Rydberg blockade on a king's graph with vacancies (30 atoms), at detuning Δ = 2

30 atoms sit on a square grid of spacing 1 (dots are empty):
  1  .  2  3  4  5
  .  6  7  8  9 10
  . 11 12 13 14 15
 16 17 18 19  . 20
  . 21 22 23 24 25
 26 27 28 29  . 30
A radius of 1.6 blockades 79 pairs. No such pair may be doubly excited. In units of half the Rabi frequency, H = −Σ σˣᵢ − Δk on the allowed configurations, where k counts excited atoms and Δ = 2. Bound the lowest energy E₀.

Bounds, including those on Hψ/ψ, ⟨k⟩ and the cliques' levels, are rounded outwards (lower ones down, upper ones up). Widths come from the printed bounds.

Keeping the blockade only inside the cliques {1,6}, {2,3,7,8}, {4,5,9,10}, {11,16,17}, {12,13,18,19}, {14,15,20}, {21,26,27}, {22,23,28,29}, {24,25,30} enlarges the space, which can only lower the energy. Each clique is then a superatom whose drive grows as √size, with lowest level −(2 + √(4 + 4×4))/2 > −3.237, −(2 + √(4 + 4×3))/2 = −3 and −(2 + √(4 + 4×2))/2 > −2.733, so E₀ ≥ −4×3.237 − 4×3 − 2.733 = −27.681.

Off-diagonal elements are ≤ 0, so E₀ ≥ min Hψ/ψ for any ψ > 0 (Barta). The N(k) configurations with k excitations leave at most F(k) atoms free to be excited. Take ψ = 0.81ᵏ. Then Hψ/ψ (last column) is lowest for an excited set that leaves the most free:
k | N | such a set | its free atoms | F | −k/0.81 − 2k − 0.81F ≥
0 | 1 | {} | {1…30} | 30 | −24.3
1 | 30 | {1} | {2,3,4,5,7…30} | 28 | −25.92
2 | 356 | {1,26} | {2,3,4,5,7…20,22,23,24,25,28,29,30} | 25 | −26.72
3 | 2182 | {1,16,26} | {2,3,4,5,7,8,9,10,12,13,14,15,18,19,20,22,23,24,25,28,29,30} | 22 | −27.53
4 | 7594 | {1,16,26,30} | {2,3,4,5,7,8,9,10,12,13,14,15,18,19,20,22,23,28,29} | 19 | −28.33
5 | 15,602 | {1,16,20,26,30} | {2,3,4,5,7,8,9,10,12,13,18,19,22,23,28,29} | 16 | −29.14
6 | 19,100 | {1,2,16,20,26,30} | {4,5,9,10,12,13,18,19,22,23,28,29} | 12 | −29.13
7 | 13,584 | {1,2,4,15,16,25,26} | {12,13,18,19,22,23,28,29} | 8 | −29.13
8 | 5140 | {1,2,4,11,13,15,25,26} | {22,23,28,29} | 4 | −29.12
9 | 793 | {1,2,4,11,13,15,21,23,25} | {} | 0 | −29.12
So this ψ gives E₀ ≥ −29.14. From above, ψ = 1.4ᵏ weights the rows by N×1.96ᵏ, mostly k = 4 (2.4%), k = 5 (9.7%), k = 6 (23.4%), k = 7 (32.6%), k = 8 (24.2%) and k = 9 (7.3%). The unrounded weights give ⟨k⟩ ≥ 6.870, so E₀ ≤ −(2 + 2/1.4)⟨k⟩ ≤ −23.55.

Now let ψ be any function of k. Barta gives E₀ ≥ −29.06 if every ratio r(k) = ψ(k+1)/ψ(k) has F(k)r(k) ≤ 29.06 − 2k − k/r(k−1). Rounding each down:
  r(0) = 29.06/30 → 0.968
  r(1) = (29.06 − 2 − 1/0.968)/28 → 0.929
  r(2) = (29.06 − 4 − 2/0.929)/25 → 0.916
  r(3) = (29.06 − 6 − 3/0.916)/22 → 0.899
  r(4) = (29.06 − 8 − 4/0.899)/19 → 0.874
  r(5) = (29.06 − 10 − 5/0.874)/16 → 0.833
  r(6) = (29.06 − 12 − 6/0.833)/12 → 0.821
  r(7) = (29.06 − 14 − 7/0.821)/8 → 0.816
  r(8) = (29.06 − 16 − 8/0.816)/4 → 0.814
and finally 29.06 − 18 − 9/0.814 ≈ 0.0035 ≥ 0. This is a tridiagonal eigenproblem with squared off-diagonals (k+1)F(k) = 30, 56, 75, 88, 95, 96, 84, 64, 36. Rayleigh's upper bound replaces F(k) by its mean (k+1)N(k+1)/N(k), giving 30, 2²×356/30 ≈ 47.5, 3²×2182/356 ≈ 55.2, 4²×7594/2182 ≈ 55.7, 5²×15602/7594 ≈ 51.4, 6²×19100/15602 ≈ 44.1, 7²×13584/19100 ≈ 34.8, 8²×5140/13584 ≈ 24.2, 9²×793/5140 ≈ 12.5.

Barta's and Rayleigh's bounds, each optimized separately, with parameters counted after symmetry and widths relative to the 6.882 that driving provably gains below −18:
  ψ(k), from the two tridiagonal eigenvalues (9 parameters): [−29.0550, −23.6056], 79%
  a factor per excited atom (30 parameters, 0.9 s): [−27.6031, −24.6811], 42%
  × a function of k (38 parameters, 2 s): [−27.1794, −24.6876], 36%
  × a factor per free atom (64 parameters, 10 s): [−25.7029, −24.8550], 12%
  eigenvector (all 64,382 configurations, 0.3 s): [−24.8821, −24.8820]

Elsewhere ψ(k) gives [−6.62, −5.82] at Δ = −4, [−17.59, −13.34] at Δ = 0 and [−181.79, −180.62] at Δ = 20. For large Δ the ends approach −9Δ − 36/Δ and −9Δ − 12.5/Δ.